Local energies for a lattice exciton on a graph of six sites and seven bonds

The bonds ⟨ij⟩ are 1–2, 1–3, 2–3, 3–4, 4–5, 4–6, 5–6. An electron hops with amplitude −t and a hole with −t′. They have energy U on the same site and V on bonded sites. Enclose the lowest eigenvalue E₀ for
  (a) t = 2; t′ = 1; U = −12; V = −2
  (b) t = 2; t′ = 3; U = −2; V = 0
  (c) t = 1; t′ = 2; U = −6; V = 0

Bounds are rounded outwards (lower ones down, upper ones up). Percentages come from the rounded numbers as printed.

(a) Let ψ depend on the particles' sites, in the order named. No off-diagonal element is positive, so by Perron–Frobenius some ground state is nonnegative and has every symmetry. Up to the site permutations (1 5 2 6)(3 4) and (1 2), the amplitudes (with their weights) are ψ₁ on [1,1] (4), ψ₂ on [1,2] (4), ψ₃ on [1,3] (4), ψ₄ on [1,4] (4), ψ₅ on [1,5] (8), ψ₆ on [3,1] (4), ψ₇ on [3,3] (2), ψ₈ on [3,4] (2), ψ₉ on [3,5] (4). The weight w counts the configurations that share an amplitude. H is symmetric for the squared norm Σ wψ², and ⟨H⟩ = Σ wψ(Hψ)/Σ wψ². On the amplitudes, H acts as
  (Hψ)₁ = −12ψ₁ − 3ψ₂ − ψ₃ − 2ψ₆
  (Hψ)₂ = −3ψ₁ − 2ψ₂ − ψ₃ − 2ψ₆
  (Hψ)₃ = −ψ₁ − ψ₂ − 4ψ₃ − ψ₄ − 2ψ₇
  (Hψ)₄ = −ψ₃ − 2ψ₄ − 2ψ₅ − 2ψ₈
  (Hψ)₅ = −ψ₄ − 3ψ₅ − 2ψ₉
  (Hψ)₆ = −2ψ₁ − 2ψ₂ − 3ψ₆ − ψ₇ − 2ψ₉
  (Hψ)₇ = −4ψ₃ − 2ψ₆ − 12ψ₇ − 3ψ₈
  (Hψ)₈ = −4ψ₄ − 3ψ₇ − 2ψ₈ − 2ψ₉
  (Hψ)₉ = −4ψ₅ − 2ψ₆ − ψ₈ − ψ₉
The row sums are −18, −8, −9, −7, −6, −10, −21, −11, −8, so E₀ ≥ −21 (Gershgorin).

For any positive ψ, the lowest level is a weighted average of the entry-by-entry ratios Hψ/ψ, as the overlap of ψ with that nonnegative ground state shows. So the least ratio is a lower bound (Barta), while ⟨H⟩ is an upper bound. ψ = (4, 2, 2, 1, 1, 2, 6, 2, 1) gives Hψ = (−60, −22, −27, −10, −6, −26, −90, −28, −11), with ratios −15, −11, −13.5, −10, −6, −13, −15, −14, −11. The least gives E₀ ≥ −15, and ⟨H⟩ = (−960 − 176 − 216 − 40 − 48 − 208 − 1080 − 112 − 44)/(64 + 16 + 16 + 4 + 8 + 16 + 72 + 8 + 4) = −721/52 ≤ −13.8653.

ψ = (11, 4, 6, 2, 1, 5, 20, 6, 2) gives Hψ = (−160, −57, −81, −24, −9, −69, −292, −84, −22), with ratios of about −14.55, −14.25, −13.5, −12, −9, −13.8, −14.6, −14, −11. The least gives E₀ ≥ −73/5 = −14.6, and ⟨H⟩ = (−7040 − 912 − 1944 − 192 − 72 − 1380 − 11680 − 1008 − 176)/(484 + 64 + 144 + 16 + 8 + 100 + 800 + 72 + 16) = −6101/426 ≤ −14.3215.

Hence −14.6 ≤ E₀ ≤ −14.3215, a gap of 12% of the trial energy's depth below the best unsymmetrized configuration (at −12). Numerically (uncertified) E₀ ≈ −14.3695, so the lower bound has 83% of the slack.

(b) Now
  (Hψ)₁ = −2ψ₁ − 5ψ₂ − 3ψ₃ − 2ψ₆
  (Hψ)₂ = −5ψ₁ − 3ψ₃ − 2ψ₆
  (Hψ)₃ = −3ψ₁ − 3ψ₂ − 2ψ₃ − 3ψ₄ − 2ψ₇
  (Hψ)₄ = −3ψ₃ − 2ψ₄ − 6ψ₅ − 2ψ₈
  (Hψ)₅ = −3ψ₄ − 5ψ₅ − 2ψ₉
  (Hψ)₆ = −2ψ₁ − 2ψ₂ − 3ψ₆ − 3ψ₇ − 2ψ₉
  (Hψ)₇ = −4ψ₃ − 6ψ₆ − 2ψ₇ − 5ψ₈
  (Hψ)₈ = −4ψ₄ − 5ψ₇ − 6ψ₉
  (Hψ)₉ = −4ψ₅ − 2ψ₆ − 3ψ₈ − 3ψ₉
The row sums are −12, −10, −13, −13, −10, −12, −17, −15, −12, so E₀ ≥ −17.

ψ = (4, 3, 4, 3, 2, 4, 6, 5, 3) gives Hψ = (−43, −40, −50, −40, −25, −50, −77, −60, −40), with ratios of about −10.75, −13.33, −12.5, −13.33, −12.5, −12.5, −12.83, −12, −13.33. The least gives E₀ ≥ −40/3 ≥ −13.3334, and ⟨H⟩ = (−688 − 480 − 800 − 480 − 400 − 800 − 924 − 600 − 480)/(64 + 36 + 64 + 36 + 32 + 64 + 72 + 50 + 36) = −2826/227 ≤ −12.4493.

ψ = (9, 8, 11, 9, 6, 11, 17, 14, 9) gives Hψ = (−113, −100, −134, −115, −75, −136, −214, −175, −115), with ratios of about −12.56, −12.5, −12.18, −12.78, −12.5, −12.36, −12.59, −12.5, −12.78. The least gives E₀ ≥ −115/9 ≥ −12.7778, and ⟨H⟩ = (−4068 − 3200 − 5896 − 4140 − 3600 − 5984 − 7276 − 4900 − 4140)/(324 + 256 + 484 + 324 + 288 + 484 + 578 + 392 + 324) ≤ −12.5083.

Hence −12.7778 ≤ E₀ ≤ −12.5083, a gap of 2.6% of the trial energy's depth below the best unsymmetrized configuration (at −2). Numerically E₀ ≈ −12.5121, so the lower bound has 99% of the slack.

(c) Now
  (Hψ)₁ = −6ψ₁ − 3ψ₂ − 2ψ₃ − ψ₆
  (Hψ)₂ = −3ψ₁ − 2ψ₃ − ψ₆
  (Hψ)₃ = −2ψ₁ − 2ψ₂ − ψ₃ − 2ψ₄ − ψ₇
  (Hψ)₄ = −2ψ₃ − ψ₄ − 4ψ₅ − ψ₈
  (Hψ)₅ = −2ψ₄ − 3ψ₅ − ψ₉
  (Hψ)₆ = −ψ₁ − ψ₂ − 2ψ₆ − 2ψ₇ − ψ₉
  (Hψ)₇ = −2ψ₃ − 4ψ₆ − 6ψ₇ − 3ψ₈
  (Hψ)₈ = −2ψ₄ − 3ψ₇ − 4ψ₉
  (Hψ)₉ = −2ψ₅ − ψ₆ − 2ψ₈ − 2ψ₉
The row sums are −12, −6, −8, −8, −6, −7, −15, −9, −7, so E₀ ≥ −15.

ψ = (3, 2, 2, 2, 1, 2, 4, 2, 1) gives Hψ = (−30, −15, −20, −12, −8, −18, −42, −20, −10), with ratios −10, −7.5, −10, −6, −8, −9, −10.5, −10, −10. The least gives E₀ ≥ −21/2 = −10.5, and ⟨H⟩ = (−360 − 120 − 160 − 96 − 64 − 144 − 336 − 80 − 40)/(36 + 16 + 16 + 16 + 8 + 16 + 32 + 8 + 4) = −175/19 ≤ −9.2105.

ψ = (11, 6, 8, 4, 2, 8, 20, 9, 4) gives Hψ = (−108, −57, −70, −37, −18, −77, −195, −84, −38), with ratios of about −9.82, −9.5, −8.75, −9.25, −9, −9.625, −9.75, −9.33, −9.5. The least gives E₀ ≥ −108/11 ≥ −9.8182, and ⟨H⟩ = (−4752 − 1368 − 2240 − 592 − 288 − 2464 − 7800 − 1512 − 608)/(484 + 144 + 256 + 64 + 32 + 256 + 800 + 162 + 64) = −3604/377 ≤ −9.5596.

Hence −9.8182 ≤ E₀ ≤ −9.5596, a gap of 7.3% of the trial energy's depth below the best unsymmetrized configuration (at −6). Numerically E₀ ≈ −9.5754, so the lower bound has 94% of the slack.